Quantum free energy of scalar vibrations on the edge-decorated honeycomb lattice with two types of bond at T = 1/8

The infinite edge-decorated honeycomb lattice has sites A to E in each cell (r₁,r₂). With a bare letter meaning cell 0, the bonds of type 1 are the translates of A–B, A–C and A–E(0,−1); those of type 2 are the translates of B–D(−1,0), C–D and D–E. Each site has one displacement u, with mass 1 and a pinning energy (1/2)u². Bonds have energy ½κ(u − u′)², with κ = 3 on type 1 and 1 on type 2. With ħ and Boltzmann's constant 1, bound W, the excess of the quantum over the classical free energy per mode.

Bounds are rounded outwards (lower ones down, upper ones up), and the gaps between them come from the printed numbers. The factor by which the site weights grow is rounded up to a multiple of 1/2.

W is the mean of g = T ln(sinh y/y), y = 4√x, over the eigenvalues x = ω² of D, the matrix of force constants. As a sum of T ln(1 + x/ν²) over Matsubara frequencies ν, g(x) has derivatives of alternating sign. The absolute entries of D map the site weights (5, 2, 2, 1, 2) to (68, 26, 26, 10, 26), at most 14 times as much, so x ≤ 14, and pinning gives x ≥ 1.

Summing the squares in a row of Dᵏ gives the diagonal of D²ᵏ.
At A, D²: 10² + 3×3² = 127; D⁴: 127² + 3×45² + 3×3² = 22231; D⁶: 1675² + 3×609² + 3×57² + 6×3² = 3928069; D⁸: 22231² + 3×8127² + 3×843² + 6×72² + 6×9² = 694525285.
At B, C and E, D²: 5² + 3² + 1² = 35; D⁴: 45² + 35² + 3×9² + 2×1² = 3495; D⁶: 609² + 319² + 2×180² + 73² + 2×14² + 2×9² + 2×3² = 543343; D⁸: 8127² + 3495² + 2×2736² + 639² + 2×216² + 2×152² + 2×72² + 8×9² = 93793403.
At D, D²: 4² + 3×1² = 19; D⁴: 19² + 3×9² + 3×3² = 631; D⁶: 103² + 3×73² + 3×57² + 6×9² = 36829; D⁸: 3×843² + 3×639² + 631² + 6×216² + 6×9² = 4035493.

For k = 0, 1, …, the moments mₖ = ⟨xᵏ⟩ begin 1, 29/5, 251/5, 547, 33347/5, 427379/5, 5594927/5, 73904447/5. The means of (14 − x)xᵏ begin 41/5, 31, 779/5, 4943/5, 39479/5, 388379/5. Those of (x − 1)xᵏ begin 24/5, 222/5, 2484/5, 30612/5, 394032/5, 5167548/5, and with both factors 114/5, 624/5, 4164/5, 34536/5.

A Gauss, Radau or Lobatto rule replaces the spectrum by a few weighted nodes with the same moments up to order K, fixing none, one or both ends of x's range as nodes. The others are the roots of a polynomial that is orthogonal under the weight which vanishes at those ends. The rule integrates a Hermite interpolant of g, whose remainder has one sign, so rules with a node at 1 give lower bounds and the others upper bounds.
K = 1: Lobatto gives (41/65) g(1) + (24/65) g(14) ≈ 0.151 + 0.534, so W ≥ 0.685.
   Gauss gives g(29/5), so W ≤ 0.835.
K = 2: Radau gives (23/55) g(1) + (32/55) g(37/4) ≈ 0.100 + 0.653, so W ≥ 0.753.
   Radau gives 0.8024 g(155/41) + (414/2095) g(14) ≈ 0.505 + 0.286, so W ≤ 0.791.
K = 3: Lobatto gives 0.2387 g(1) + 0.5977342 g(104/19) + (287/1755) g(14) ≈ 0.0573 + 0.4804 + 0.2365, so W ≥ 0.774.
   Gauss, from the roots of 69x² − 1066x + 2719, gives 0.7138 g(3.223) + 0.28623 g(12.226) ≈ 0.4030 + 0.3812, so W ≤ 0.785.
K = 4: Radau, from the roots of 287x² − 5090x + 17378, gives 0.179992 g(1) + 0.604183 g(4.615) + 0.215825 g(13.12) ≈ 0.04320 + 0.43418 + 0.30005, so W ≥ 0.7774.
   Radau, from the roots of 1319x² − 13653x + 26554, gives 0.55395 g(2.5960) + 0.30148 g(7.7550) + 0.14457 g(14) ≈ 0.26925 + 0.30282 + 0.20904, so W ≤ 0.7812.
K = 5: Lobatto, from the roots of 395x² − 6198x + 19498, gives 0.1645 g(1) + 0.5917 g(4.354) + 0.1328 g(11.34) + 0.11096 g(14) ≈ 0.0395 + 0.4091 + 0.1689 + 0.1604, so W ≥ 0.7779.
   Gauss, from the roots of 11317x³ − 229619x² + 1157756x − 1378510, gives 0.309950 g(1.73911) + 0.4874994 g(5.27647) + 0.2025503 g(13.27415) ≈ 0.113088 + 0.382514 + 0.283599, so W ≤ 0.7793.
K = 6: Radau, from the roots of 12196x³ − 262187x² + 1508978x − 2377690, gives 0.103864 g(1) + 0.2875462 g(2.631924) + 0.4080858 g(5.572048) + 0.2005040 g(13.29381) ≈ 0.0249303 + 0.1411126 + 0.3317611 + 0.2809858, so W ≥ 0.77878.
   Radau, from the roots of 6973x³ − 138256x² + 679979x − 784460, gives 0.29451 g(1.6773) + 0.49856 g(5.1657) + 0.163874 g(12.9843) + 0.04306 g(14) ≈ 0.10464 + 0.38581 + 0.22640 + 0.06226, so W ≤ 0.77911.

Gaps are relative to the last row's midpoint, W ≈ 0.779, and some odd K are skipped.
K | W ≥ | W ≤ | gap/W
6 | 0.77878 | 0.77911 | 0.042%
7 | 0.77882 | 0.77893 | 0.014%
8 | 0.778895 | 0.778923 | 0.0036%
10 | 0.7789050 | 0.7789103 | 0.00068%
12 | 0.77890841 | 0.77890927 | 0.00011%
13 | 0.77890847 | 0.77890872 | 3.2×10⁻⁵%
These rules and 20 exact moments took 0.1 s. The Wigner–Kirkwood series begins 29/15 − 2008/225 + 280064/2835 − 34147328/23625 ≈ −1354, with growing terms. Over a range of T, K = 8 gives:
T | W ≥ | W ≤
1/2 | 0.396110 | 0.396111
1/4 | 0.597944 | 0.597948
1/8 | 0.778895 | 0.778923
1/16 | 0.912430 | 0.912486
1/32 | 1.000858 | 1.000927

Doubling the mass of every C changes the moments to 1, 53/10, 889/20, 18977/40, 450657/80, …, and K = 13 then gives 0.72564076 ≤ W′ ≤ 0.72564174. The reduced isotopic partition-function ratio r per C has ln r = 5(W − W′)/T, so 2.130669 ≤ ln r ≤ 2.130719, where Bigeleisen and Mayer's first-order formula gives 6.67.